Conditions for an energy difference from 2-RDM bounds: 11 electrons in 8 orbitals of Cr(O)H₄⁻ with its Cr–H6 bond stretched to 2.75 Å

Cr(O)H₄⁻, square pyramidal at the metal, with its Cr–H6 bond stretched from 1.65 to 2.75 Å. Its heavy atoms lie in the xy plane. Bond lengths in Å: Cr–H3, Cr–H4, Cr–H5 1.65. We keep 11 electrons in 8 delocalized ROHF/def2-SVP orbitals of the doublet, named by their main parts, and freeze the other 26. Filled in the mean field: 1 = s(O), 2 = σ(Cr–H3) + σ(Cr–H4) + σ(Cr–H5), 3 = σ(Cr–H5), 4 = σ(Cr–H3) − σ(Cr–H4), 5 = σ(Cr–H6). Half filled: 6 = dxz(Cr). Empty: 7 = d(Cr) − s(H3) − s(H4) + s(H5), 8 = sd(Cr).

H = Σ h_pq E_pq + ½ Σ (pq|rs)(E_pq E_rs − δ_qr E_ps), where E_pq = a_p†a_q + b_p†b_q, and a and b annihilate up and down electrons. Our bounds are for this finite model, defined by these rounded integrals, with h_pq = h_qp, (pq|rs) = (qp|rs) = (rs|pq) and all others zero. Repulsion integrals under 12 were replaced by their mean field. All energies are in millihartree.
h11 = −3553, h22 = −3173, h33 = −3514, h44 = −3034, h55 = −2283, h66 = −4137, h77 = −3110, h88 = −3041, h12 = 6, h17 = −22, h18 = −74, h23 = 182, h25 = 80, h27 = −140, h28 = −323, h35 = −57, h37 = 592, h38 = 95, h46 = 3, h57 = 281, h58 = 35, h78 = −19
(11|11) = 826, (11|22) = 209, (11|33) = 231, (11|44) = 201, (11|55) = 158, (11|66) = 274, (11|77) = 237, (11|88) = 292, (22|22) = 357, (22|33) = 361, (22|44) = 358, (22|55) = 194, (22|66) = 400, (22|77) = 337, (22|88) = 345, (33|33) = 510, (33|44) = 321, (33|55) = 197, (33|66) = 531, (33|77) = 443, (33|88) = 371, (44|44) = 381, (44|55) = 200, (44|66) = 386, (44|77) = 316, (44|88) = 350, (55|55) = 427, (55|66) = 245, (55|77) = 238, (55|88) = 219, (66|66) = 837, (66|77) = 505, (66|88) = 495, (77|77) = 418, (77|88) = 367, (88|88) = 404
(18|18) = 24, (23|23) = 58, (24|24) = 126, (27|27) = 41, (28|28) = 54, (34|34) = 16, (37|37) = 141, (38|38) = 17, (47|47) = 31, (48|48) = 47, (57|57) = 40, (68|68) = 16, (78|78) = 31
(11|12) = −21, (11|17) = 22, (11|18) = −83, (11|23) = −12, (11|28) = 34, (11|37) = −38, (11|57) = −21, (11|78) = −24, (22|18) = 17, (22|23) = −23, (22|25) = −18, (22|37) = −30, (22|57) = −38, (22|78) = 29, (33|18) = 25, (33|23) = 25, (33|25) = −35, (33|27) = 69, (33|28) = 43, (33|37) = −47, (33|38) = −36, (33|57) = −64, (44|18) = 16, (44|23) = −47, (44|27) = −23, (44|28) = −16, (44|37) = −44, (44|57) = −30, (44|78) = 44, (55|23) = −19, (55|25) = 20, (55|28) = 14, (55|35) = 19, (55|37) = −34, (55|57) = 65, (55|58) = −19, (55|78) = −17, (66|12) = 15, (66|18) = 41, (66|23) = −68, (66|25) = −32, (66|27) = 56, (66|28) = 109, (66|35) = 38, (66|37) = −211, (66|38) = −38, (66|57) = −71, (66|58) = −16, (66|78) = 17, (77|18) = 21, (77|25) = −23, (77|27) = 49, (77|28) = 35, (77|37) = −64, (77|38) = −27, (77|57) = −44, (88|18) = 18, (88|23) = −47, (88|25) = −16, (88|28) = 34, (88|35) = 17, (88|37) = −92, (88|57) = −39, (88|78) = 22
(18|37) = −12, (23|27) = 26, (23|35) = −19, (23|37) = 64, (23|78) = −27, (24|34) = −39, (24|47) = −56, (24|48) = −65, (27|28) = 26, (27|38) = −22, (27|57) = −13, (27|78) = −18, (28|37) = −55, (28|38) = −16, (28|78) = −14, (34|47) = 16, (34|48) = 21, (35|37) = −32, (37|78) = −15, (47|48) = 35

Let Δ be the energy of the lowest triplet with 12 electrons less that of the lowest doublet with 11, which is the energy of attaching an electron within these orbitals. The difference of two lower bounds only estimates Δ. A rigorous window takes each lower bound against the other state's upper bound, so its width is the sum of the two gaps. Which conditions narrow it? The variational 2-RDM (two-electron reduced density matrix) lower bound, or bootstrap, is a semidefinite program. Its unknowns are the one- and two-body moments (expectation values), and it minimizes ⟨H⟩ under conditions that the true state meets. The moments that it finds, the minimizer, need not be those of any state. They can be taken real, and averaged over spin rotations and the changes of orbitals' signs that leave H unchanged. For an open shell, averaging over rotations makes the program smaller but the bound weaker. We start with the sum rules ⟨N⟩ = 11, ⟨E_pq N⟩ = 11⟨E_pq⟩ and ⟨S²⟩ = ¾ for the doublet, or ⟨N⟩ = 12, ⟨E_pq N⟩ = 12⟨E_pq⟩ and ⟨S²⟩ = 2 for the triplet, and with ⟨O†O⟩ ≥ 0 for every O that removes two electrons (the P condition), adds two (Q) or moves one (G). At each step we try further conditions, going on to larger ones, up to a limit, if none gains much. We shortlist them by their results, and from that list keep for both states the cheapest that narrows the window at least three quarters as much as the best. Where a cost differs between the states we give the larger.

For orbital 1, say, n1 = E11, m1 = 2 − n1, q1 = n1 − 1, S1 is its spin, and z1, s1 and d1 project on zero, single and double occupation. Numbers are computed in floating point unless they are called proved. Proved bounds are rounded outwards. Unproved energies and gains can be off by 1 in their last digit, as we round them so that they add up. Working uses the printed numbers, an expectation value given without working uses the unrounded moments, and a 0 may be a small number rounded.

The upper bounds come from trial states. Their main configurations are given as the number of electrons in each orbital, with their weights rounded down.
With 11 electrons, the lowest doublet eigenvector is at −19808.383, with 22222100 94.1%, 22022120 3.4%, 21122111 0.72%, 22202111 0.30%, 22220120 0.28%, 22202102 0.22%.
With 12 electrons, the lowest triplet eigenvector is at −19513.461, with 22222110 92.5%, 22122120 2.8%, 22221120 1.3%, 21222120 1.1%, 22122111 0.66%, 21222111 0.33%.
They put Δ at 294.922.

Step 1. P, Q and G leave gaps of 3.805 and 3.488. So the difference of the two lower bounds has an error of +0.317, and the window on Δ has width 7.293.

We look at the doublet. We show a few of the moments, rounded, in units of 10⁻⁴. We mostly pick ones that differ a lot from the trial state's, or that a test below depends on.
moment | meaning | trial state | minimizer
d8 | sd(Cr) doubly occupied | 49 | 105
q6 | excess electrons in dxz(Cr) | 5 | 307
s6 | dxz(Cr) singly occupied | 9995 | 9690
m4n8 | holes in orbital 4 times electrons in sd(Cr) | 156 | 316
m5n8 | holes in σ(Cr–H6) times electrons in sd(Cr) | 2 | 199
S6·S8 | spin correlation of dxz(Cr) and sd(Cr) | 2 | 45
E73 | an electron from σ(Cr–H5) to orbital 7 | −70 | −43
Against the trial state, the minimizer changes the terms of H that move no electrons by +12.91. Among the others, it saves most on moving an electron from σ(Cr–H5) to orbital 7 (−3.18), then two electrons from orbital 4 to orbital 7 and sd(Cr) (−1.79), then an electron from orbital 2 to sd(Cr) (−1.43).

To find the numbered tests, we scan thousands of simple inequalities at the minimizer, and pick a few that it breaks, favouring short ones with a large estimated gain.

(1) The spin of dxz(Cr) can couple to sd(Cr) only while that holds one electron, and S6·S8 is −¾ in a singlet and ¼ in a triplet. So S6·S8 ≤ ¼ s8.
⟨¼ s8 − S6·S8⟩ = ¼(101) − 45 = −19.75, which is impossible. The trial state gives 28.6. Mixing in 19.75/48.35 ≈ 41% of the trial state would repair it, so alone it can close at most that much of the gap.

(2) An odd number of electrons in orbitals 2, 4, 5 and 8 leaves a net spin. With Y = m2 + m4 + m5 − n8 − 1 and T = S2 − S4 + S5 + S8, Y + 2Tz is odd, so its square is at least 1, and averaging over rotations gives 3Y² + 4T² ≥ 3.
⟨Y²⟩ = ⟨1 − m2 − m4 − m5 + 3 n8 + 2 z2 + 2 z4 + 2 z5 + 2 d8 + 2 m2m4 + 2 m2m5 − 2 m2n8 + 2 m4m5 − 2 m4n8 − 2 m5n8⟩ = 10000 − 237 − 266 − 204 + 3(310) + 2(63) + 2(113) + 2(47) + 2(105) + 2(83) + 2(39) − 2(289) + 2(16) − 2(316) − 2(199) = 9547
⟨T²⟩ = ⟨¾ s2 + ¾ s4 + ¾ s5 + ¾ s8 − 2 S2·S4 + 2 S2·S5 + 2 S2·S8 − 2 S4·S5 − 2 S4·S8 + 2 S5·S8⟩ = ¾(110) + ¾(41) + ¾(109) + ¾(101) − 2(7) + 2(−25) + 2(−38) − 2(0) − 2(−10) + 2(7) ≈ 165
⟨3Y² + 4T² − 3⟩ = 3(9547) + 4(165) − 30000 = −699, which is impossible. The trial state gives 374. So alone it can close at most 699/1073 ≈ 65% of the gap.

We look at the triplet.
moment | meaning | trial state | minimizer
q6 | excess electrons in dxz(Cr) | 1 | 279
s6 | dxz(Cr) singly occupied | 9999 | 9720
z4 | orbital 4 empty | 16 | 28
S4·S6 | spin correlation of orbital 4 and dxz(Cr) | 0 | 14
E73 | an electron from σ(Cr–H5) to orbital 7 | 1586 | 1612
Against the trial state, the minimizer changes the terms of H that move no electrons by +11.76. Among the others, it saves most on moving an electron from σ(Cr–H5) to orbital 7 (−4.73), then two electrons from orbital 2 and σ(Cr–H5) to orbital 7 and sd(Cr) (−2.90), then a pair from σ(Cr–H5) to orbital 7 (−1.66).

(3) The spin of dxz(Cr) can couple to orbital 4 only while that holds one electron. So S4·S6 ≤ ¼ s4.
⟨¼ s4 − S4·S6⟩ = ¼(2) − 14 = −13.5, which is impossible. The trial state gives 0.3.

Erdahl's T1 condition is ⟨O†O + OO†⟩ ≥ 0 for any sum O of products of three annihilators. The three-body terms cancel. T2 is like T1, but for products of a creator followed by two annihilators. T2′ extends T2 by letting each of its two squares add its own single annihilators, on any of the same orbitals, to O. Braces limit O to some orbitals. Three sets in braces give the orbitals for each of O's three factors. Doublet or quartet limits O to that spin. We can ask that a few orbitals have a positive reduced density matrix, with only the electron numbers and spins that the other orbitals can complete. Its higher moments are new unknowns, shared with any other condition on those orbitals.
A condition's cost is its number of Lagrange multipliers: one for an equation or inequality, and r(r + 1)/2 for each spin block with r rows, which makes 6304 for P, Q and G. Its gain is the rise in the bound when we add it and solve again.
To search for good orbitals for a type of condition, we estimate the gains of many choices for one state, solve with up to three of the most promising, and list the best for that state. Other candidates may just take the orbitals of a numbered test. In all we solve with 14 conditions, and list 9.
condition | cost | doublet's gain | triplet's gain | error | width
(2) alone | 1 | 0.220 | 0.000 | +0.097 | 7.073
(1) alone | 1 | 0.039 | 0.136 | +0.414 | 7.118
(3) alone | 1 | 0.000 | 0.138 | +0.455 | 7.155
density matrix of {4,6} | 15 | 0.000 | 0.152 | +0.469 | 7.141
T1 on {2,3,5,7} | 220 | 0.225 | 0.190 | +0.282 | 6.878
quartet T2 on {2,3,5,7,8}†{2,7,8}{3,7,8} | 465 | 0.704 | 0.103 | −0.284 | 6.486
T2′ on {4,6,7} | 606 | 0.009 | 0.183 | +0.491 | 7.101
T1 on {2,3,5}{2,3,7,8}{3,5,7,8} | 796 | 0.475 | 0.438 | +0.280 | 6.380
quartet T2 on {2,3,5,7,8} | 1275 | 1.388 | 0.111 | −0.960 | 5.794
We keep quartet T2 on {2,3,5,7,8}, and the gaps become 2.417 and 3.377. The window is narrower, but the two errors cancel less well than before.

Step 2. The triplet has the larger gap.
moment | meaning | trial state | minimizer
q6 | excess electrons in dxz(Cr) | 1 | 320
s6 | dxz(Cr) singly occupied | 9999 | 9680
z4 | orbital 4 empty | 16 | 28
S4·S6 | spin correlation of orbital 4 and dxz(Cr) | 0 | 14
E73 | an electron from σ(Cr–H5) to orbital 7 | 1586 | 1626

The negative eigenvalues of the whole T1 matrix, over spin orbitals, add up to −553 in those units, with most weight on products of the orbitals 268 (14%), 367 (11%), 368 (10%) and 377 (10%). Those of T2 add up to −1915, led by 7†68 (5%), 8†77 (4%), 8†67 (4%) and 8†68 (4%).

(4) This tests the spins and occupations of orbitals 4 and 7 with the T2′ operators u = a4E47 and v = m4a7, writing (u,v) for ⟨u†v + vu†⟩.
(u,u) = ⟨m4 − z4 − 2 S4·S7⟩ = 57 − 28 − 2(9) = 11
(v,v) = ⟨m4 + 2 z4⟩ = 57 + 2(28) = 113
(u,v) = ⟨½ m4 + z4⟩ = ½(57) + 28 = 56.5
For O = 2u − v, (O,O) = 4(11) + 113 − 4(56.5) = −69, which is impossible. The trial state gives 1.5.

(5) W = S4·S8 − 2 S4·S6 vanishes unless orbital 4 has an unpaired electron. If only orbital 8 has one too, W ≥ −¾, and if only 6 has, W ≥ −½. If both have, W is −¼ in the quartet and ¼ ± ½√7 in the doublets. So, rounding down, W ≥ −(9/8) s4.
⟨(9/8) s4 + S4·S8 − 2 S4·S6⟩ = (9/8)(2) + 1 − 2(14) = −24.75, which is impossible. The trial state gives 1.3.

We solve with 11 conditions, and list 7.
condition | cost | doublet's gain | triplet's gain | error | width
(5) alone | 1 | 0.000 | 0.120 | −0.840 | 5.674
T2′ on {4}†{4}{7} | 22 | 0.000 | 0.062 | −0.898 | 5.732
quartet T2 on {1,2,3,4} | 300 | 0.000 | 0.000 | −0.960 | 5.794
density matrices of {1,4,6}, {2,4,6}, {3,4,6} and {4,6,7} | 416 | 0.025 | 0.190 | −0.795 | 5.579
T2′ on {4,6,7} | 606 | 0.007 | 0.173 | −0.794 | 5.614
T1 on {6}{2,4,8}{1,2,3,4,5,7,8} | 681 | 0.035 | 0.934 | −0.061 | 4.825
quartet T2 on {3,4,7}†{2,4,6,7,8}{3,4,6,7,8} | 1035 | 0.032 | 0.000 | −0.992 | 5.762
We keep T1 on {6}{2,4,8}{1,2,3,4,5,7,8}, and the gaps become 2.382 and 2.443.

Step 3. The triplet has the larger gap.
moment | meaning | trial state | minimizer
q6 | excess electrons in dxz(Cr) | 1 | 228
q7 | excess electrons in orbital 7 | 559 | 307
s6 | dxz(Cr) singly occupied | 9999 | 9771
E73 | an electron from σ(Cr–H5) to orbital 7 | 1586 | 1613
E82E73 | electrons from orbital 2 to sd(Cr) and from σ(Cr–H5) to orbital 7 | 762 | 878

We solve with 14 conditions, and list 8.
condition | cost | doublet's gain | triplet's gain | error | width
T1 on {2,3,5,7,8} | 875 | 0.100 | 0.372 | +0.211 | 4.353
quartet T2 on {3,4,6,7,8} | 1275 | 0.016 | 0.003 | −0.074 | 4.806
T1 on {2,7,8}{3,4,7}{2,3,4,5,8} | 1602 | 0.121 | 0.351 | +0.169 | 4.353
density matrices of {2,3,6,7} and {2,3,7,8} | 1694 | 0.631 | 1.734 | +1.042 | 2.460
T1 on {2,7,8}{2,3,4,5}{3,4,5,8} | 1730 | 0.164 | 0.042 | −0.183 | 4.619
T1 on {2,3,4,5,7,8} | 2695 | 0.364 | 0.566 | +0.141 | 3.895
T2′ on {2,3,4,7}†{2,4,7}{3,7,8} | 3609 | 0.047 | 0.300 | +0.192 | 4.478
T1 on {2,6,7,8}{3,6,7,8}{2,3,4,5,7,8} | 4206 | 0.130 | 0.463 | +0.272 | 4.232
We keep the density matrices of {2,3,6,7} and {2,3,7,8}, and the gaps become 1.751 and 0.709. The window is narrower, but the two errors cancel less well than before.

Step 4. The doublet has the larger gap.
moment | meaning | trial state | minimizer
d8 | sd(Cr) doubly occupied | 49 | 70
q6 | excess electrons in dxz(Cr) | 5 | 179
s6 | dxz(Cr) singly occupied | 9995 | 9818
S6·S8 | spin correlation of dxz(Cr) and sd(Cr) | 2 | 42
E73 | an electron from σ(Cr–H5) to orbital 7 | −70 | −12

(6) W = 3 S7·S8 − 5 S6·S8 vanishes unless sd(Cr) has an unpaired electron. If only orbital 7 has one too, W ≥ −9/4, and if only 6 has, W ≥ −5/4. If both have, W is −½ in the quartet and −3 or 4 in the doublets. So W ≥ −3 s8.
⟨3 s8 + 3 S7·S8 − 5 S6·S8⟩ = 3(124) + 3(−69) − 5(42) = −45, which is impossible. The trial state gives 128. So alone it can close at most 45/173 ≈ 26% of the gap.

We solve with 15 conditions, and list 10.
condition | cost | doublet's gain | triplet's gain | error | width
(6) alone | 1 | 0.020 | 0.000 | +1.022 | 2.440
density matrix of {6,7,8} | 104 | 0.155 | 0.032 | +0.919 | 2.273
density matrices of {2,4,6}, {2,4,7}, {2,4,8} and {6,7,8} | 416 | 0.221 | 0.106 | +0.927 | 2.133
quartet T2 on {2,4,5,7,8}†{2,4,7,8}{3,4,7,8} | 1275 | 0.123 | 0.017 | +0.936 | 2.320
T2′ on {2,4,7,8} | 2928 | 0.088 | 0.007 | +0.961 | 2.365
T1 on {6,7,8}{3,4,6,7,8}{2,3,4,5,7,8} | 3646 | 0.055 | 0.025 | +1.012 | 2.380
T1 on {2,3,8}{1,3,5,7,8}{2,3,5,6,7} | 4066 | 0.049 | 0.114 | +1.107 | 2.297
T1 on {2,3,5,7}{2,4,5,6,7,8}{3,4,5,6,7,8} | 6055 | 0.312 | 0.143 | +0.873 | 2.005
T1 on {2,3,4,5,6,7,8} | 6958 | 0.431 | 0.149 | +0.760 | 1.880
quartet T2 on {1,2,3,4,5,7,8}†{2,4,5,6,7,8}{3,4,5,6,7,8} | 10878 | 0.263 | 0.047 | +0.826 | 2.150
We keep T1 on {2,3,5,7}{2,4,5,6,7,8}{3,4,5,6,7,8}, and the gaps become 1.439 and 0.566.

In one more step we find no promising test that differs much from the earlier ones. We solve with 7 conditions, but the one that we would keep narrows the window by only 14%. We stop without it.

For comparison, P, Q and G would leave 2.638 and 1.648 with all of T1 at a cost of 15792, or 0.067 and 0.180 with all of T2′ at a cost of 164856.

For the member of the multiplet with Sz = S, which S₊ annihilates, instead of the average over rotations, P, Q and G alone would cost 18200 and leave an energy gap of 2.351 for the doublet and 0.033 for the triplet.

For the conditions that we kept, the Lagrange multipliers write H as a constant plus terms with nonnegative expectation values (a sum-of-squares certificate, too long to print). Rounding them and the trial states, checking in exact arithmetic and rounding the result outwards proves −19809.823 ≤ E(doublet) ≤ −19808.382 and −19514.028 ≤ E(triplet) ≤ −19513.461.
So 294.354 ≤ Δ ≤ 296.362.